Zero-point energy of ⁸⁵Rb⁷⁹Br from local energies

The ¹Σ⁺ state of ⁸⁵Rb⁷⁹Br, not rotating, is modelled in cm⁻¹ on the whole line by

H = −0.4987 d²/dx² + V, V = 13600y² − 300y³ + 1100y⁴, y = 1 − e⁻ˣ < 1.

Here x = 1.1(r − 3.026) for a bond length r in Å, and the reduced mass 40.903 u gives the kinetic coefficient K = 0.4987. V was fitted to CCSD(T)/def2-TZVPP energies from 2.77 to 3.41 Å (rms error 0.7 cm⁻¹ about its unrounded minimum) and made to keep a single well outside that range; the rounded numbers define H.

Enclose the lowest eigenvalue E₀, and test the spectroscopic formulas for ⁸⁵Rb⁷⁹Br against it. All claims are about this model, not about experiment.

Bounds, including any figure marked "at least", are rounded outwards (lower ones down, upper ones up). Slacks and percentages come from the printed numbers.

Expanding, V = 13600(x² − 1.022x³ + 0.6973x⁴ + …). Perturbation theory then gives levels Y₀₀ + ωₑ(v + ½) − ωₑxₑ(v + ½)², with ωₑ = 2√(0.4987·13600) = 164.7096840, ωₑxₑ = 0.4551521 and Dunham's constant Y₀₀ = 0.0164480.

A Morse curve D(y − η)² has levels (2v + 1)√(KD)(1 − η) − K(v + ½)². With D = 13585.2 and η = 2.9×10⁻⁵, V minus that curve is about −1.143×10⁻⁵ + 0.7879y + 14.8y² − 300y³ + 1100y⁴, which is at least −0.008 (lowest at y = −0.017). So

E₀ ≥ √(0.4987·13585.2)·0.999971 − 0.4987/4 − 0.008 ≥ 82.174.

For A = d/dx + W(y), H = K A†A + U with U = V − KW² + K(1 − y)dW/dy, so E₀ ≥ min U. A linear W repeats the Morse comparison. A term wy² in W would cancel the −300y³ at w ≈ −1.82, and keeps U bounded below for |w| < √(1100/0.4987) = 47.0. Take

W = −0.511 + 165.18y − 1.81y²,
U ≈ 82.245 + 0.006962y − 5.864y² − 1.802y³ + 1098y⁴.

U has minima 82.2371 at y = −0.051 and 82.2373 at y = 0.052, so E₀ ≥ 82.237. That removes 76% of the Morse bound's slack. It is still 0.020 under the best upper bound below, 82.25740863. In an uncertified grid solution the discarded K⟨A†A⟩ accounts for 1.5×10⁻⁵ cm⁻¹, and the rest is the mean of U above the bound.

From above, take φ = exp(−164.78x − 165.3e⁻ˣ). Integrating by parts, 330.6⟨yⁿ⁺¹⟩ = (1.04 − n)⟨yⁿ⟩ + n⟨yⁿ⁻¹⟩, so ⟨y⟩ = 0.003146, ⟨y²⟩ = 0.00302518400, ⟨y³⟩ = 1.0246×10⁻⁵ and ⟨y⁴⟩ = 2.73910×10⁻⁵. The kinetic energy is 0.4987·164.78/2, and

E₀ ≤ ⟨H⟩ ≈ 41.0878930 + 41.1425025 − 0.0030739 + 0.0301301, at most 82.257452.

The local energy Hφ/φ ≈ 82.3003 + 3.297y − 26.52y² − 300y³ + 1100y⁴ has variance σ² = 0.021096. Also V ≥ 13600(y − 0.0001)² − 0.2, which puts E₁ above 245.7. Temple's inequality, E₀ ≥ ⟨H⟩ − σ²/(E₁ − ⟨H⟩), then lowers ⟨H⟩ by 0.021096/(245.7 − 82.257452) ≈ 0.0001291, to E₀ ≥ 82.257322.

Now multiply φ by a polynomial F(y). Any positive ψ gives Barta's bound E₀ ≥ min Hψ/ψ, which is the factorization with W = −ψ′/ψ; a linear program chooses F for it. Temple's bound uses the F of lowest energy (Ritz's). Each slack is the distance below 82.25740863, relative to the anharmonic shift |E₀ − ωₑ/2| = 0.0974.

degree ≤ | Barta | slack | Temple | slack | Ritz (upper) | time
0 | 81.065 | 1220% | 82.257322 | 0.089% | 82.257452 | 100 ms
2 | 82.155 | 105% | 82.257321 | 0.090% | 82.257447 | 400 ms
4 | 82.240 | 18% | 82.25740852 | 0.00011% | 82.25740866 | 600 ms
6 | 82.25724 | 0.17% | 82.25740862 | 1.0×10⁻⁵% | 82.25740863 | 800 ms
8 | 82.2574009 | 0.0079% | 82.25740862 | 1.0×10⁻⁵% | 82.25740863 | 1.3 s

Barta's certificate for degree ≤ 4 is F = 1 − 0.00895y + 0.053y² + 0.646y³ + 0.25y⁴. Its local energy dips to 82.2401 at y = −0.054 and 82.2401 at y = 0.052, while φ has an rms width of 0.055 in y. Sturm's theorem shows that neither F nor (H − 82.24)(Fφ)/φ has a root with y ≤ 1.

Barta's bound passes Temple's for φ alone at degree 8. For ⁸⁵Rb⁷⁹Br the best enclosure is 82.25740862 ≤ E₀ ≤ 82.25740863 cm⁻¹. Hence ωₑ/2 = 82.3548 is too high by at least 0.097, ωₑ/2 − ωₑxₑ/4 = 82.2411 is too low by at least 0.016 and ωₑ/2 − ωₑxₑ/4 + Y₀₀ = 82.2575020 is too high by at least 9.3×10⁻⁵.

Gaps and ratios use the printed bounds unless stated. Intermediate decimals and uncertified values are each rounded from full precision. The final lower bound is the table's at degree 6, and the worked certificates are lower rungs.